Two-electron density-matrix bounds for triplet germylene (GeH₂), (6e, 6o)

The model geometry, chosen for the triplet, is C2v, with these bond lengths in Å: each Ge–H 1.54. Angle: H1–Ge–H2 120°. H is the Coulomb Hamiltonian of 6 electrons in the 6 natural orbitals of a ³B₁ CASSCF/cc-pVDZ solution, with 14 inner orbitals (7 a₁, 1 a₂, 3 b₁, 3 b₂) kept full. This finite model is defined by its integrals in double precision, and its lower bounds say nothing about the continuum.

Orbitals (C2v labels; main atomic weights):
1 (a₁): σ(Ge–H); Ge 4s 53%, H 1s 42%
2 (b₂): σ(Ge–H); H 1s 57%, Ge 4p 42%
3 (a₁): on Ge; Ge 4p 63%, Ge 4s 26%
4 (b₁): Ge 4pπ
5 (a₁): σ*(Ge–H); H 1s 45%, Ge 4p 31%
6 (b₂): σ*(Ge–H); Ge 4p 55%, H 1s 42%

The determinant Φ with occupations |221100⟩ and unpaired spins up lies at −2076.4262 hartree. E is H's lowest triplet eigenvalue, in millihartree (mEh) from there, and −E will be called the correlation energy. How closely does each positivity condition bound E, and what does it forbid?

Energy bounds are rounded outwards (lower ones down, upper ones up). The gaps and percentages that follow come from the printed numbers, and are rounded down where marked ≥.

⟨H⟩ is linear in the one- and two-electron density matrices (the moments), so its minimum under conditions that every state obeys is a lower bound, here certified in interval arithmetic. The minimizing moments are called the optimum. With annihilators a, occupations n = a†a and their total N, ⟨B†B⟩ ≥ 0 for any linear combination B of monomials aa (D), a†a† (Q) or a†a (G). For aaa (T1) or a†aa (T2), the three-electron terms cancel in ⟨B†B + BB†⟩ ≥ 0. With S_z = S = 1, the sum rules are ⟨X(N↑ − 4)⟩ = ⟨X(N↓ − 2)⟩ = ⟨XS₊⟩ = 0 for X = 1 or a†a. They fix 6 ↑↑, 8 ↑↓ and 1 ↓↓ electron pairs, and 1, 8 and 6 hole pairs. The 314 distinct moments fill blocks of these sizes.
operators | A₁ | A₂ | B₁ | B₂
D, Q, ΔS_z = 0 | 14 | 4 | 6 | 12
D, Q, ΔS_z = ±1 | 4 | 2 | 3 | 6
G, ΔS_z = 0 | 28 | 8 | 12 | 24
G, ΔS_z = ±1 | 14 | 4 | 6 | 12
T1, ΔS_z = ±1/2 | 27 | 18 | 17 | 28
T1, ΔS_z = ±3/2 | 4 | 6 | 4 | 6
T2, ΔS_z = ±1/2 | 99 | 54 | 57 | 96
T2, ΔS_z = ±3/2 | 27 | 18 | 17 | 28

H couples Φ by V = 93 mEh to a function with occupations |111111⟩ that lies Δ = 1688 above it, so those two alone reach about Δ/2 − √(V² + Δ²/4) = −5.1. Full CI (51 ³B₁ functions) gives a state Ψ with the leading weights |221100⟩ 0.970, |111111⟩ 0.0059, |201120⟩ 0.0051, |202110⟩ 0.0031, |121110⟩ 0.0027, |112101⟩ 0.0027 and occupations 1.981, 1.966, 1.002, 1.000, 0.031, 0.019. Ψ proves E ≤ −33.0315 and is numerically exact, so a lower bound's gap to that is its own slack. Among cheaper upper bounds, CISD (32 functions) gives −32.48 and CISDT (48 functions) gives −32.77, with excitations counted by orbital occupations.

In the ladder, Pauli caps each spin orbital at one electron. An eigenvalue is the least value of a condition's mean square over B with coefficients of norm 1, and the last column has those below −10⁻⁵ of the next two conditions, at each optimum.
conditions | E ≥ | gap | gap over −E | seconds | eigenvalues
D | −1909 | 1875.9685 | 5679% | 0.04 | Q −2.0, G −6.5
D+Pauli | −908 | 874.9685 | 2649% | 0.03 | Q −0.97, G −3.0
DQ | −50.74 | 17.7085 | 54% | 0.05 | G −0.034, T1 −0.037
DG | −36.28 | 3.2485 | 9.8% | 0.07 | Q −0.0069, T1 −0.0091
DQG | −35.09 | 2.0585 | 6.2% | 0.09 | T1 −0.0043, T2 −0.0070
DQG+T1 | −33.1729 | 0.1414 | 0.43% | 0.2 | T2 −0.00025
DQG+T2 | −33.0354 | 0.0039 | 0.012% | 0.7 | –
DQG+T1+T2 | −33.0345 | 0.0030 | 0.0091% | 0.8 | –

D alone lets orbital 2 [σ(Ge–H)] hold 2.98 electrons, and Pauli closes 53% of the D gap.

The D+Pauli optimum violates Q, for example on orbitals 2 [σ(Ge–H)] and 4 [Ge 4pπ]. For B = a†₂↑a†₄↑, B†B = (1−n₂↑)(1−n₄↑) = 1 − n₂↑ − n₄↑ + n₂↑n₄↑ has the rounded mean 0.000 in Ψ, but −0.677 in that optimum. In all, Q closes 98% of the D+Pauli gap. Imposing this inequality alone gives E ≥ −902, or 0.7% of the gain from Q. All of Q on these 2 orbitals gives E ≥ −902, or 0.7% of that gain.

The DQ optimum violates G, for example on orbital 4 [Ge 4pπ]. For B = a†₄↑a₄↓, B†B = (1−n₄↑)n₄↓ = n₄↓ − n₄↑n₄↓ has the mean 0.003 in Ψ, but −0.007 in that optimum. In all, G closes 88% of the DQ gap. Imposing this inequality alone gives E ≥ −50.46, or 1.8% of the gain from G.

The DG optimum violates Q, for example on orbitals 1, 2 [σ(Ge–H)] and 5, 6 [σ*(Ge–H)]. Take B₁ = a†₂↑a†₆↑ and B₂ = a†₁↑a†₅↑.
rounded mean of | Ψ | DG
B₁†B₁ = (1−n₂↑)(1−n₆↑) = 1 − n₂↑ − n₆↑ + n₂↑n₆↑ | 0.0096 | 0.0051
B₂†B₂ = (1−n₁↑)(1−n₅↑) = 1 − n₁↑ − n₅↑ + n₁↑n₅↑ | 0.0029 | 0.0009
B₁†B₂ = a₆↑a₂↑a†₁↑a†₅↑ = a†₁↑a†₅↑a₆↑a₂↑ | 0.0052 | 0.0049
In the last column the cross term's size exceeds the Cauchy–Schwarz limit √(0.0051×0.0009) = 0.0021. For B = B₁ − B₂, ⟨B†B⟩ = 0.0051 + 0.0009 − 2×0.0049 = −0.0038, against 0.0021 in Ψ. In all, Q closes 37% of the DG gap. Imposing this 2×2 block alone gives E ≥ −36.16, or 10% of the gain from Q. All of Q on these 4 orbitals gives E ≥ −35.79, or 41% of that gain.

The DQG optimum violates T1, for example on orbitals 2 [σ(Ge–H)], 3 [on Ge] and 5, 6 [σ*(Ge–H)]. Take B₁ = a₆↓a₅↓a₂↑ and B₂ = a₆↓a₃↓a₂↑ (braces are anticommutators).
rounded mean of | Ψ | DQG
{B₁†, B₁} = n₂↑n₅↓n₆↓ + (1−n₂↑)(1−n₅↓)(1−n₆↓) = 1 − n₂↑ − n₅↓ − n₆↓ + n₂↑n₅↓ + n₂↑n₆↓ + n₅↓n₆↓ | 0.0051 | 0.0054
{B₂†, B₂} = n₂↑n₃↓n₆↓ + (1−n₂↑)(1−n₃↓)(1−n₆↓) | 0.0070 | 0.0037
{B₁†, B₂} = [n₂↑n₆↓ − (1−n₂↑)(1−n₆↓)]a†₅↓a₃↓ = −(1 − n₂↑ − n₆↓)a†₅↓a₃↓ | 0.0056 | 0.0061
In the last column the cross term's size exceeds the Cauchy–Schwarz limit √(0.0054×0.0037) = 0.0045. For B = B₁ − B₂, ⟨B†B + BB†⟩ = 0.0054 + 0.0037 − 2×0.0061 = −0.0031, against 0.0009 in Ψ. In all, T1 closes 93% of the DQG gap. Imposing this 2×2 block alone gives E ≥ −35.009, or 4.2% of the gain from T1. All of T1 on these 4 orbitals gives E ≥ −34.718, or 19% of that gain.

The DQG optimum violates T2, for example on orbitals 2 [σ(Ge–H)] and 5, 6 [σ*(Ge–H)]. Take B₁ = a†₂↓a₆↑a₅↑ and B₂ = a†₅↓a₆↑a₂↑.
rounded mean of | Ψ | DQG
{B₁†, B₁} = (1−n₂↓)n₅↑n₆↑ + n₂↓(1−n₅↑)(1−n₆↑) = n₂↓ − n₂↓n₅↑ − n₂↓n₆↑ + n₅↑n₆↑ | 0.9703 | 0.9754
{B₂†, B₂} = n₂↑(1−n₅↓)n₆↑ + (1−n₂↑)n₅↓(1−n₆↑) | 0.0075 | 0.0042
{B₁†, B₂} = −[n₆↑ + (1−n₆↑)]a†₅↑a†₅↓a₂↓a₂↑ = −a†₅↑a†₅↓a₂↓a₂↑ | 0.0707 | 0.0679
In the last column the cross term's size exceeds the Cauchy–Schwarz limit √(0.9754×0.0042) = 0.0640. For B = B₁ − 12B₂, ⟨B†B + BB†⟩ = 0.9754 + 144×0.0042 − 24×0.0679 = −0.0494, against 0.3535 in Ψ. In all, T2 closes 99.8% of the DQG gap. Imposing this 2×2 block alone gains next to nothing. All of T2 on these 3 orbitals gains next to nothing.

T2 closes 98% of the DQG+T1 gap. Its eigenvalue −0.00025 at that optimum belongs to B = 0.35 a†₂↓a₅↓a₁↓ − 0.26 a†₅↑a₆↑a₁↓ − 0.25 a†₄↑a₄↓a₂↑ − 0.24 a†₂↓a₃↓a₁↓ − 0.23 a†₆↑a₅↑a₁↓ + …

The optima's moments, here and above, are uncertified. In this selection, n with no arrow counts both spins, and S is an orbital's spin.
rounded mean of | Ψ | DQG+T1+T2 | DQG+T1 | DQG | DQ
n₁ | 1.981 | 1.981 | 1.981 | 1.979 | 1.968
n₂ | 1.966 | 1.966 | 1.965 | 1.963 | 1.959
n₃ | 1.002 | 1.002 | 1.003 | 1.003 | 1.006
n₄ | 1.000 | 1.000 | 1.000 | 1.000 | 0.999
n₅ | 0.031 | 0.031 | 0.032 | 0.033 | 0.035
n₆ | 0.019 | 0.019 | 0.019 | 0.022 | 0.033
a†₅↑a†₅↓a₂↓a₂↑ | −0.071 | −0.071 | −0.071 | −0.068 | −0.081
a†₆↑a†₆↓a₂↓a₂↑ | −0.052 | −0.052 | −0.052 | −0.058 | −0.098
a†₅↑a†₅↓a₁↓a₁↑ | −0.047 | −0.047 | −0.047 | −0.059 | −0.074
S₃·S₄ | 0.244 | 0.244 | 0.244 | 0.244 | 0.243
S₁·S₂ | −0.006 | −0.006 | −0.006 | −0.005 | −0.003

So −33.0345 ≤ E ≤ −33.0315. CISD provably holds at least 32.48/35.09 ≥ 92.5% of the correlation energy by DQG, and 32.48/33.0345 ≥ 98.3% by DQG+T1+T2.